A two-dimensional donor in a disc with a magnetic field and a flux line: Temple and Lehmann bounds

In effective atomic units, H = ½(−i∇ + A)² − 1/r acts in the 2D continuum region r < 3, with ψ = 0 at r = 3. The vector potential A_φ = 0.125r + 0.5/r describes a uniform field B = 0.25 and a line of 0.5 flux quanta at the centre. States go as e^(imφ). The wave function is regular at r = 0. Enclose E, the lowest level with m = 0. Levels are counted within that sector.

Bounds, including intermediate ones, are rounded outwards (lower ones down, upper ones up). Gaps and percentages come from the printed numbers.

If E < ρ ≤ E₂, the second level, then (H − E)(H − ρ) ≥ 0. That gives Temple's E ≥ ⟨H⟩ − variance/(ρ − ⟨H⟩) whenever ⟨H⟩ < ρ. Here ½(m/r + A_φ)² = 0.125/r² + 0.0625 + 0.0078125r², so the kinetic energy has angular momentum 1/2. The terms 0.0625 + 0.0078125r² are at least 0.0625. Removing the wall at r = 3 lowers every level, to the Coulomb level n = 1/2 + 3/2 = 2, so E₂ ≥ −1²/(2·2²) + 0.0625 = −0.06250. A share 0.48 of the kinetic energy holds −1/r above its level n = 1, −0.5/0.48. The other 0.52 sees the empty cavity, whose second level exceeds 2.193, so E₂ ≥ 0.52·2.193 − 0.5/0.48 + 0.0625 ≥ 0.1611. The tangent 1/r ≤ (1/8)/r² + 2 turns the empty cavity's Bessel order 1/2 into 0. That function's second positive zero exceeds 5.52, so E₂ ≥ 5.52²/18 − 2 + 0.0625 = −0.2447. Rounding down, take ρ = 0.1.

Put r = 3x and write the radial function as r^(1/2) f(x). On 0 < x < 1,
  Hf = [−64x f″ − 128f′ − (384 − 72x − 81x³)f]/(1152x).
The measure is x² dx, and f needs f(1) = 0. The first three basis functions are
  f₁ = 1 − x,  Hf₁ = −(2/9)/x + 19/48 − (1/16)x + (9/128)x² − (9/128)x³
  f₂ = x − x²,  Hf₂ = −(1/9)/x + (19/48)x − (1/16)x² + (9/128)x³ − (9/128)x⁴
  f₃ = x² − x³,  Hf₃ = −1/3 + (1/3)x + (19/48)x² − (1/16)x³ + (9/128)x⁴ − (9/128)x⁵
i, j | ⟨fᵢ, fⱼ⟩ | ⟨fᵢ, Hfⱼ⟩ | ⟨Hfᵢ, Hfⱼ⟩
1, 1 | 1/30 | −787/120960 | 2122109/185794560
1, 2 | 1/60 | −379/967680 | 386599/41287680
2, 2 | 1/105 | 1319/483840 | 5368043/510935040
1, 3 | 1/105 | 47/53760 | 726959/102187008
2, 3 | 1/168 | 317/107520 | ≈0.0105548393
3, 3 | 1/252 | 281/88704 | 11415983/885620736

Alone, f₁ has ⟨H⟩ = −787/4032 ≈ −0.195 and variance 0.3046. Subtracting 0.3046/0.295 ≈ 1.03 gives E ≥ −1.23.
The 2×2 secular equation ε² − 1.05742ε − 0.450834 ≈ 0 has roots −0.32590 and 1.3834 (rounded up), so E ≤ −0.32590. Lehmann's vector, which maximizes the Temple bound, is near
  f = 3f₁ − 2f₂ = 3 − 5x + 2x²,
  Hf = −(4/9)/x + 19/16 − (47/48)x + (43/128)x² − (45/128)x³ + (9/64)x⁴,
with ⟨H⟩ = −10391/33408 ≈ −0.3110 and variance 0.1383. Subtracting 0.1383/0.411 ≈ 0.3365 gives E ≥ −0.648.
The 3×3 secular equation ε³ − 5.31124ε² + 3.43151ε + 1.87625 ≈ 0 has roots −0.34756, 1.2148 and 4.4441 (rounded up), so E ≤ −0.34756. Lehmann's vector is near
  f = 5f₁ − 8f₂ + 4f₃ = 5 − 13x + 12x² − 4x³,
  Hf = −(2/9)/x + 31/48 − (103/48)x + (935/384)x² − (149/128)x³ + (27/32)x⁴ − (9/32)x⁵,
with ⟨H⟩ = −79685/230208 ≈ −0.34614 and variance 0.01984. Subtracting 0.01984/0.4461 ≈ 0.04447 gives E ≥ −0.3907.

More polynomials close the gap, which is given relative to Δ = E₂ − E ≈ 1.55:
functions | Ritz upper | Temple with Ritz's vector | Lehmann lower | gap/Δ | seconds
1 | −0.1 | −1.3 | −1.3 | 0.77 | 0.001
2 | −0.32 | −0.70 | −0.65 | 0.21 | 0.003
3 | −0.347 | −0.398 | −0.391 | 0.028 | 0.004
4 | −0.3488 | −0.3521 | −0.3510 | 0.0014 | 0.004
6 | −0.3488526 | −0.3488556 | −0.3488541 | 9.7e-7 | 0.008
8 | −0.34885270754 | −0.34885270839 | −0.34885270787 | 2.1e-10 | 0.01

The lower bound that each floor gives, with three functions (the last is min Hψ/ψ for a polynomial with one node):
floor | ρ | Lehmann
free atom | −0.0625 | −0.4161
shared kinetic energy | 0.1611 | −0.3850
inverse-square tangent | −0.2447 | −0.5413
local energy | 1.19 | −0.3500
At ρ = 0.1, raising the lower bound from −0.391 to −0.34885270787 closes 95.8% of the 3-function gap.

Local-energy bounds on the same level as the outer wall moves:
outer wall's r | lower | upper
2.1 | −0.1137 | −0.1136
2.7 | −0.3060 | −0.3059
3 | −0.3489 | −0.3488
3.9 | −0.4011 | −0.4010